The spin of four strongly repelling electrons on a seven-site cluster with nine bonds

The seven sites have one orbital each, and the nine bonds are 1–2–3–4–5–6, 1–5, 1–7, 2–6 and 2–7. The Hamiltonian is H = −Σ tᵢⱼhᵢⱼ + U Σ nᵢ↑nᵢ↓, where hᵢⱼ = Σσ (c†ᵢσ cⱼσ + h.c.) hops along a bond. The hopping tᵢⱼ is −0.3 on 2–6, and −1 on the other bonds.

This finite Hubbard model holds four electrons, and E(S) is its lowest energy with total spin S. Which spin does the ground state have at large U, and from which U on can that be proved?

Each U that suffices for the proof is rounded up, as are bounds marked ≤. Ratios come from the printed numbers.

The one-electron levels are −1.94566, −1.69700, −0.88462, −0.10269, 0.84127, 1.24760 and 2.54111. The fully polarized state fills the lowest four, for an energy of −4.6300 at any U. Let T be the hopping, P project on states with no doubly occupied site, and Q = 1 − P. At U = ∞ only PTP is left.

S | multiplets in P | in Q | lowest of T | lowest of PTP
0 | 70 | 126 | −7.2853 | −4.7692
1 | 105 | 105 | −6.4729 | −4.8135
2 | 35 | 0 | −4.6300 | −4.6300

The triplet wins at U = ∞, and since that state feels no repulsion, its energy E* ≈ −4.8135 is an upper bound at every U. For another spin, let γ be the height of PTP above E*, and κ the depth of T below E*, so that Q(H − E*)Q ≥ U − κ. With B = QTP, the Schur complement shows that this spin lies above E* once U > κ + ‖B(PTP − E*)⁻¹B†‖, and more crudely once U > κ + ‖B‖²/γ. For S = 0 the crude value is about 2.4718 + 17.50/0.0443. Keeping all of QHQ gives the exact U at which the spin passes E*. Each value is rounded up and verified (0.04 s in all), and covers every larger U. S = 2 has no states in Q, and stays above E*.

S | κ | γ | ‖B‖² | U that suffices: crude | with the resolvent | with all of QHQ
0 | 2.4718 | 0.0443 | 17.50 | 398 | 104 | 99.2

So the ground state is a triplet for every U ≥ 99.2. The crude test asks for 4.0 times that, and the resolvent for 1.05 times. The triplet's own energy is lower at finite U, and an upper bound found at one U holds for all smaller U. Using it in place of E* extends the proof a step at a time.

from U | E(1) ≤ | first other spin to reach it | proved down to U
99.2 | −4.8480 | 0 | 55.7
55.7 | −4.8749 | 0 | 41.5
41.5 | −4.8959 | 0 | 34.6
34.6 | −4.9123 | 0 | 30.6
30.6 | −4.9251 | 0 | 28
28 | −4.9354 | 0 | 26.3
26.3 | −4.9432 | 0 | 25.1
25.1 | −4.9494 | 0 | 24.2

Together these prove S = 1 for all U ≥ 24.2, where we stop. Uncertified values of E(S) − E*, for the spins that depend on U, are:

U | S = 0 | S = 1
2 | −1.445 | −1.034
5 | −0.754 | −0.597
10 | −0.381 | −0.331
20 | −0.173 | −0.170
50 | −0.043 | −0.068
100 | 0.0004 | −0.034
200 | 0.022 | −0.017

Other electron numbers N < 7 go the same way.

N | E* | other S | κ | γ | ‖B‖² | U with the resolvent | with all of QHQ
2 | −3.6427 (S = 1) | 0 | 0.2486 | 0.2774 | 10.45 | 5.05 | 1.16
3 | −4.5273 (S = 3/2) | 1/2 | 1.0610 | 0.1505 | 11.18 | 21.1 | 17.2
5 | −4.1115 (S = 1/2) | 3/2 | 2.4641 | 0.0453 | 11.40 | 125 | 121
5 | the same | 5/2 | −0.3228 | 0.3228 | 0.00 | 0 | 0
6 | −2.5411 (S = 3) | 0 | 6.5135 | 0.0821 | 20.03 | 161 | 154
6 | the same | 1 | 5.7315 | 0.0479 | 17.35 | 233 | 227
6 | the same | 2 | 3.1933 | 0.0386 | 10.96 | 74.6 | 70.8